The equation of state of the Hubbard model on the trimerized chain

Spin-½ electrons move on an infinite one-dimensional lattice with sites A, B and C in each cell. Each cell's bonds, with the far end's cell offset in brackets, are of two types:
  α (in trimers): A–B, B–C, with t = 1
  β (between trimers): C–A(1), with t = 0.7
Each site has two bonds.

  H = −Σ_bonds t T_ij + Σ_sites U d_i,

with T_ij = Σ_σ (c†_iσ c_jσ + h.c.), n_i = n_i↑ + n_i↓ and d_i = n_i↑ n_i↓. Here U = 5. Let e(n) be the ground-state energy per site at n electrons per site. What do bounds on it prove about the chemical potential, the charge gap at n = 1 and phase separation?

Bounds are rounded outwards (lower ones down, upper ones up), the lines' intercepts down and trial values Φ up. Percentages come from the printed numbers.

Lower bounds come from Anderson's argument. In a symmetry-averaged state equivalent terms have equal means, so one cell of H − μ Σ n_i has the same mean as any cluster operator h with the same total coefficient for each type of term. That mean is at least the lowest level of h over all particle numbers. The equivalent sites are A ~ C. The coefficients are optimized on the sites B0 C0 A1 B1, and then on B0 C0 A1 B1 C1 A2 B2, there with T_ij and S_i·S_j allowed on further pairs (S_i the spin at i), in 1 s a point. Sites are named by position, so B1 is site B of cell 1. Upper bounds are from matrix-product states of bond dimension up to 56. The gap between the two is given relative to the energy that the upper bound gains over uncorrelated sites, filled at random so as to minimize just the on-site terms.

At n = 1, with sites numbered from 1 as listed, the coefficients on four sites, at μ = 2.5, round to
  h = −2(T_12 + T_34)/2 − 0.7 T_23 + 10(d_2 + d_3)/2 + 5(d_1 + d_4)/2 − 5(n_2 + n_3)/2 − 2.5(n_1 + n_4)/2.
With 0, 1, 2, … electrons the lowest levels are about 0.00, −3.62, −6.49, −8.05, −9.353, −8.05, −6.49, −3.62, 0.00. The proved minimum gives e ≥ [−9.3533 + 2.5 × 3]/3 ≥ −0.6178.

The table's other lower bounds, including all those on 7 sites, come from separate certificates that are not shown. Unless stated otherwise, what follows uses the better lower bound in each row. Each certificate holds at every density, as a line of slope μ below e(n).
n | lower bound, 4 sites | lower bound, 7 sites | upper bound | uncorrelated sites | gap | the better bound's line
1/6 | −0.3012 | −0.2965 | −0.2899 | 0 | 2.3% | −0.0274 − 1.615n
1/3 | −0.5605 | −0.5394 | −0.5264 | 0 | 2.5% | −0.1474 − 1.176n
1/2 | −0.7701 | −0.6870 | −0.6657 | 0 | 3.2% | −0.382 − 0.61n
2/3 | −0.7815 | −0.7270 | −0.7075 | 0 | 2.8% | −0.8017 + 0.112n
5/6 | −0.7319 | −0.6403 | −0.6092 | 0 | 5.1% | −1.3345 + 0.833n
1 | −0.6178 | −0.4254 | −0.4141 | 0 | 2.7% | −2.9254 + 2.5n
7/6 | 0.1014 | 0.1931 | 0.2241 | 0.8333 | 5.1% | −4.6673 + 4.166n
Exactly, e(0) = 0 and e(2) = 5.

Since e is convex, its slopes on either side of n lie between those of any chords to a lower and a higher density. The best chords give:
  n = 1/6: μ ≥ (−0.2965 − 0)/(1/6) ≥ −1.78 and μ ≤ (−0.5264 + 0.2965)/(1/6) ≤ −1.37
  n = 1/3: μ ≥ (−0.5394 + 0.2899)/(1/6) ≥ −1.50 and μ ≤ (−0.6657 + 0.5394)/(1/6) ≤ −0.75
  n = 1/2: μ ≥ (−0.6870 + 0.5264)/(1/6) ≥ −0.97 and μ ≤ (−0.7075 + 0.6870)/(1/6) ≤ −0.12
  n = 2/3: μ ≥ (−0.7270 + 0.6657)/(1/6) ≥ −0.37 and μ ≤ (−0.6092 + 0.7270)/(1/6) ≤ 0.71
  n = 5/6: μ ≥ (−0.6403 + 0.7075)/(1/6) ≥ 0.40 and μ ≤ (−0.4141 + 0.6403)/(1/6) ≤ 1.36
  n = 1: μ ≥ (−0.4254 + 0.6092)/(1/6) ≥ 1.10 and μ ≤ (0.2241 + 0.4254)/(1/6) ≤ 3.90
  n = 7/6: μ ≥ (0.1931 + 0.4141)/(1/6) ≥ 3.64 and μ ≤ (5 − 0.1931)/(5/6) ≤ 5.77
The charge gap at n = 1, the jump of the slope, is at most 3.90 − 1.10 = 2.8. Chords cannot show that it is positive.

If two densities coexist, e is linear between them. That rules out these pairs, and any that enclose them:
  0 and 1/3: mixed with weights 1/2 and 1/2, they have energy at least −0.2697, but e(1/6) ≤ −0.2899;
  1/6 and 1/2: mixed with weights 1/2 and 1/2, they have energy at least −0.4918, but e(1/3) ≤ −0.5264;
  1/3 and 2/3: mixed with weights 1/2 and 1/2, they have energy at least −0.6332, but e(1/2) ≤ −0.6657;
  1/2 and 5/6: mixed with weights 1/2 and 1/2, they have energy at least −0.6637, but e(2/3) ≤ −0.7075;
  2/3 and 1: mixed with weights 1/2 and 1/2, they have energy at least −0.5762, but e(5/6) ≤ −0.6092;
  5/6 and 7/6: mixed with weights 1/2 and 1/2, they have energy at least −0.2236, but e(1) ≤ −0.4141;
  1 and 2: mixed with weights 5/6 and 1/6, they have energy at least 0.4788, but e(7/6) ≤ 0.2241.

At a given μ the density minimizes e − μn. A line a + sn and a trial value Φ of e − μn then require a + (s − μ)n ≤ Φ.
  At μ = −0.5 the state with n = 1/2 reaches −0.4157, so n ≥ (−0.4157 + 0.1474)/(−1.176 + 0.5) ≥ 0.39 and n ≤ (−0.4157 + 0.8017)/(0.112 + 0.5) ≤ 0.64.
  At μ = 0.5 the state with n = 2/3 reaches −1.0408, so n ≥ (−1.0408 + 0.8017)/(0.112 − 0.5) ≥ 0.61 and n ≤ (−1.0408 + 1.3345)/(0.833 − 0.5) ≤ 0.89.
  At μ = 2 the state with n = 1 reaches −2.4141, so n ≥ (−2.4141 + 1.3345)/(0.833 − 2) ≥ 0.92 and n ≤ (−2.4141 + 2.9254)/(2.5 − 2) ≤ 1.03.
  At μ = 3 the state with n = 1 reaches −3.4141, so n ≥ (−3.4141 + 2.9254)/(2.5 − 3) ≥ 0.97 and n ≤ (−3.4141 + 4.6673)/(4.166 − 3) ≤ 1.08.